A ground-state bootstrap for a spin-½ chain with XXZ, YXY and ZZ terms

Each site n ∈ ℤ has a spin ½, with Pauli matrices Xₙ, Yₙ, Zₙ, and

H = Σₙ [XₙXₙ₊₁Zₙ₊₂ + 0.25 YₙXₙ₊₁Yₙ₊₂ + 1.5 ZₙZₙ₊₁].

Without a trial state, bound ⟨ZₙZₙ₊₁⟩ and the energy per site, e, in every translation-invariant ground state.

Bounds are rounded outwards (lower ones down, upper ones up). Widths and percentages come from the printed bounds.

A ground state is stationary and no local operator A can lower its energy, so ⟨[H, A]⟩ = 0 and ⟨A†[H, A]⟩ ≥ 0. Here

[H, Xₙ] = 2i(1.5Zₙ₋₁Yₙ + 1.5YₙZₙ₊₁ + Xₙ₋₂Xₙ₋₁Yₙ − 0.25Yₙ₋₂Xₙ₋₁Zₙ − 0.25ZₙXₙ₊₁Yₙ₊₂),
[H, Yₙ] = 2i(−1.5Zₙ₋₁Xₙ − 1.5XₙZₙ₊₁ − Xₙ₋₂Xₙ₋₁Xₙ + Xₙ₋₁ZₙZₙ₊₁ + 0.25Yₙ₋₁ZₙYₙ₊₁ + ZₙXₙ₊₁Zₙ₊₂),
[H, Zₙ] = 2i(0.25Yₙ₋₂Xₙ₋₁Xₙ − Xₙ₋₁YₙZₙ₊₁ − 0.25Yₙ₋₁YₙYₙ₊₁ + 0.25XₙXₙ₊₁Yₙ₊₂ − YₙXₙ₊₁Zₙ₊₂).

A semidefinite program over locally translation-invariant density matrices on four spins gives only ⟨ZₙZₙ₊₁⟩ ≥ −1. Each line adds one equation, or the real part of one inequality, rescaled and with its strings translated to the origin. It was picked for its gain and brevity, from up to 12 violated ones tried at that step. Its value at the previous optimum and the program's new bound follow.
- A = Y₁X₂: ⟨4Z₁Z₃ + 6Y₁Y₂Z₃ − 6Z₁X₂X₃ − 4X₁X₂X₃X₄ − Y₁Z₂X₃Y₄⟩ = 0 (was 4.00), and still ⟨ZₙZₙ₊₁⟩ ≥ −1.
- A = 3Z₁ − Y₁Y₂: ⟨12X₁X₃ + 62X₁X₂Z₃ + 29Y₁X₂Y₃ + 18Z₁Y₂Y₃ + 12X₁X₂Y₃Y₄ + 12X₁Z₂X₃Z₄ + 3Y₁X₂Z₃Y₄⟩ ≤ 0 (was 12.00), and now ⟨ZₙZₙ₊₁⟩ ≥ −0.976.
- A = Y₁: ⟨6X₁Z₂ + 6Z₁X₂ + 4X₁X₂X₃ − 4X₁Z₂Z₃ − Y₁Z₂Y₃ − 4Z₁X₂Z₃⟩ = 0 (was 0.48), and now ⟨ZₙZₙ₊₁⟩ ≥ −0.974.
- A = Z₁Y₂: ⟨6X₁ + Y₁Y₂ + 6Z₁X₂Z₃ − Y₁X₂X₃Y₄ − 4Z₁Z₂X₃Z₄⟩ = 0 (was −0.52), and now ⟨ZₙZₙ₊₁⟩ ≥ −0.972.

Starting afresh from ⟨ZₙZₙ₊₁⟩ ≤ 1:
- A = X₂ − iZ₁Y₂: ⟨12Z₁Z₂ + 6Z₁Z₃ + 4X₁X₂Z₃ + 2Y₁X₂Y₃ + Y₁Y₂X₃⟩ ≤ −6 (was 18.00), and now ⟨ZₙZₙ₊₁⟩ ≤ 0.079.
- A = X₁X₂ + Y₁Y₂: ⟨12Z₁Z₂ − 12Z₁Z₃ + 8X₁X₂Z₃ − X₁Y₂Y₃ + 3Y₁X₂Y₃ − Y₁Y₂X₃ − 4X₁X₂Z₄⟩ ≤ 0 (was 7.80), and now ⟨ZₙZₙ₊₁⟩ ≤ 0.015.
- A = X₁Y₂: ⟨4Z₁Z₂ − 4X₁X₃ − 6X₁X₂Z₃ + 6Z₁Y₂Y₃ + 4X₁X₂Y₃Y₄ + 4X₁Z₂X₃Z₄ − Y₁X₂Z₃Y₄⟩ = 0 (was 4.62), and now ⟨ZₙZₙ₊₁⟩ ≤ −0.005.
- A = Y₁: ⟨6X₁Z₂ + 6Z₁X₂ + 4X₁X₂X₃ − 4X₁Z₂Z₃ − Y₁Z₂Y₃ − 4Z₁X₂Z₃⟩ = 0 (was −2.05), and now ⟨ZₙZₙ₊₁⟩ ≤ −0.019.

Starting afresh from e ≤ 1.795:
- A = 2Y₂ + iZ₁X₂: ⟨60Z₁Z₂ + 24Z₁Z₃ + 52X₁X₂Z₃ + 4X₁Y₂Y₃ + 7Y₁X₂Y₃ − 16Y₁Y₂Z₃⟩ ≤ −24 (was 102.44), and now e ≤ 0.060.
- A = X₁Y₂ − Y₁X₂: ⟨12Z₁Z₂ − 12Z₁Z₃ + 12X₁X₂Z₃ + Y₁X₂Y₃ + 4Y₁Y₂Z₃ − 4X₁X₂Z₄⟩ ≤ 0 (was 13.07), and now e ≤ −0.105.
- A = X₂ − iZ₁Y₂: ⟨12Z₁Z₂ + 6Z₁Z₃ + 4X₁X₂Z₃ + 2Y₁X₂Y₃ + Y₁Y₂X₃⟩ ≤ −6 (was 0.94), and now e ≤ −0.341.

The state may be averaged over complex conjugation and over the Pauli strings that commute with H, which settles many equations. With the remaining ones that fit the window (for single strings A within it), and the inequalities of all A on k adjacent spins, the bounds are as follows. Widths are those of e, relative to the estimate |e| ≈ 1.65954 from the trial state below.

spins | k | equations | ⟨ZₙZₙ₊₁⟩ | e | width / |e| | time
3 | 1 | 1 | −1 to 0.413 | −1.919 to 0.001 | 116% | 0.07 s
4 | 2 | 5 | −0.961 to −0.099 | −1.789 to −0.616 | 71% | 0.09 s
5 | 3 | 22 | −0.920 to −0.402 | −1.6700 to −1.036 | 38% | 1 s
6 | 3 | 92 | −0.917 to −0.460 | −1.670 to −1.097 | 35% | 26 s

A matrix-product state of bond dimension 32 has ⟨ZₙZₙ₊₁⟩ = −0.9121 and proves e ≤ −1.65954. On five spins:

conditions | ⟨ZₙZₙ₊₁⟩
equations only | −0.927 to 0.927
equations, k = 1 | −0.927 to 0.218
equations, k = 2 | −0.927 to −0.154
equations, k = 3 | −0.920 to −0.402
e ≤ −1.65954 only | −0.947 to −0.844
equations, k = 3, e ≤ −1.65954 | −0.920 to −0.875

The interval from commutators, of width 0.518, is 5.0 times wider than the one from the trial energy, of width 0.103. On five spins positivity alone gives e ≥ −1.6718, and commutators raise that to −1.6700, closing about 15% of its gap to −1.65954. Without a trial state, the best bounds are −0.917 ≤ ⟨ZₙZₙ₊₁⟩ ≤ −0.460 and −1.670 ≤ e ≤ −1.097. They come from the first table's row for six spins. The programs' certificates are not printed.